Local energies of the spin-1 XX J₁–J₂ chain

Each site n ∈ ℤ has a spin Sₙ of length 1 (ħ = 1), and

H = Σₙ [SˣₙSˣₙ₊₁ + SʸₙSʸₙ₊₁ − 2 (SˣₙSˣₙ₊₂ + SʸₙSʸₙ₊₂)].

Bound the ground-state energy per site, e, by Barta's inequality with Jastrow functions.

Bounds are rounded outwards (lower ones down, upper ones and ⟨H⟩ up), but a fraction's decimal after ≈ is rounded to the nearest. Gaps come from the printed bounds.

Turning S₁, S₃, … by π about z leaves no positive off-diagonal element. The ground state is then nonnegative, so for any ψ > 0, e is an average of the local energy Hψ/ψ per site over configurations, and at least its minimum. For spins of length s and z component m, put ψ = φ Π √binomial(2s, s + m). A step from m to m ± 1 then contributes s ∓ m in place of a square root. In patterns, +, 0 and − are m = 1, 0 and −1.

For φ = 1 the local energy is 0 on the repeated pattern +, −3 on 0, −2 on +0, −4 on ++−, −5 on ++−− and −3.25 on +00−, and a search of all patterns finds nothing lower than −5.

For φ = Πₙ u^((Sᶻₙ)²), lowering Sᶻₙ and raising Sᶻₙ₊₁ multiplies φ by u^(−2Sᶻₙ + 2Sᶻₙ₊₁ + 2); lowering Sᶻₙ and raising Sᶻₙ₊₂, by u^(−2Sᶻₙ + 2Sᶻₙ₊₂ + 2) (with the values before the move).

pattern | local energy | at u = 8/7
+ | 0 | 0.0000
0 | −3u² | −3.9184
+0 | −1 − u² | −2.3061
+− | −2u⁻² | −1.5313
++−− | −5u⁻² | −3.8281
+0−0 | −1 − 2u⁻² − u² | −3.8374

Each piece of the local energy depends on at most three consecutive spins, so a configuration is a path through overlapping words, and the lowest is a cycle. The table shows a few, including the lowest from a search of them all, the pattern 0, so e ≥ −192/49 ≈ −3.9184.

For φ = Πₙ u^(SᶻₙSᶻₙ₊₁) v^(SᶻₙSᶻₙ₊₂), lowering Sᶻₙ and raising Sᶻₙ₊₁ multiplies φ by u^(−Sᶻₙ₋₁ + Sᶻₙ − Sᶻₙ₊₁ + Sᶻₙ₊₂ − 1) v^(−Sᶻₙ₋₂ + Sᶻₙ₋₁ − Sᶻₙ₊₂ + Sᶻₙ₊₃); lowering Sᶻₙ and raising Sᶻₙ₊₂, by u^(−Sᶻₙ₋₁ + Sᶻₙ₊₃) v^(−Sᶻₙ₋₂ + Sᶻₙ − Sᶻₙ₊₂ + Sᶻₙ₊₄ − 1).

pattern | local energy | at u = 15/16, v = 7/8
+ | 0 | 0.0000
0 | −u⁻¹ − 2v⁻¹ | −3.3524
+0 | −v⁻¹ − uv⁻² | −2.3673
+− | −2u³v⁻⁴ | −2.8113
++−−0 | −0.8 − 0.4u⁻²v² − 0.8u⁻²v³ − 2u⁻¹v² | −3.3916
++0−−0 | −2u⁻²v − (4/3)u⁻¹ | −3.41333
+0−+−0+− | −0.5 − 2u²v⁻¹ − u² | −3.3878

With words of seven spins, the search finds no cycle below the pattern ++0−−0, so e ≥ −3.4134.

A matrix-product state of bond dimension 32 gives e ≤ −3.190. Each row below optimizes one factor for every product of z components of its type and of even degree. The factors printed above were simplified, so a row of the same type can do better. A gap is the distance to −3.190 as a fraction of |e| ≈ 3.190.

products | factors | e ≥ | gap | some lowest patterns | ⟨H⟩ in ψ | time
one site | 1 | −3.873 | 21% | 0, ++−− | −2.951 | 0.01 s
pairs, distance ≤ 1 | 2 | −3.816 | 20% | 0, ++−−, ++−0+−−+0− | −2.909 | 0.01 s
pairs, distance ≤ 2 | 3 | −3.380 | 6.0% | 0, ++−−0, ++0−−0 | −3.104 | 0.04 s
pairs, distance ≤ 3 | 4 | −3.377 | 5.9% | 0, +−0, ++−−0 | −3.106 | 0.1 s
degree ≤ 4, distance ≤ 2 | 8 | −3.366 | 5.5% | 0, ++−−0, ++0−−0 | −3.104 | 0.07 s
degree ≤ 4, distance ≤ 3 | 17 | −3.363 | 5.4% | 0, +0+−−, +000− | −3.095 | 0.4 s

So local energies and that state give −3.363 ≤ e ≤ −3.190. The lower bound comes from the optimized factors of the row “degree ≤ 4, distance ≤ 3”, by a separate certificate that is not printed. For comparison, locally translation-invariant density matrices on five spins give e ≥ −3.357 (0.3 s). Altogether, with those density matrices, −3.357 ≤ e ≤ −3.190.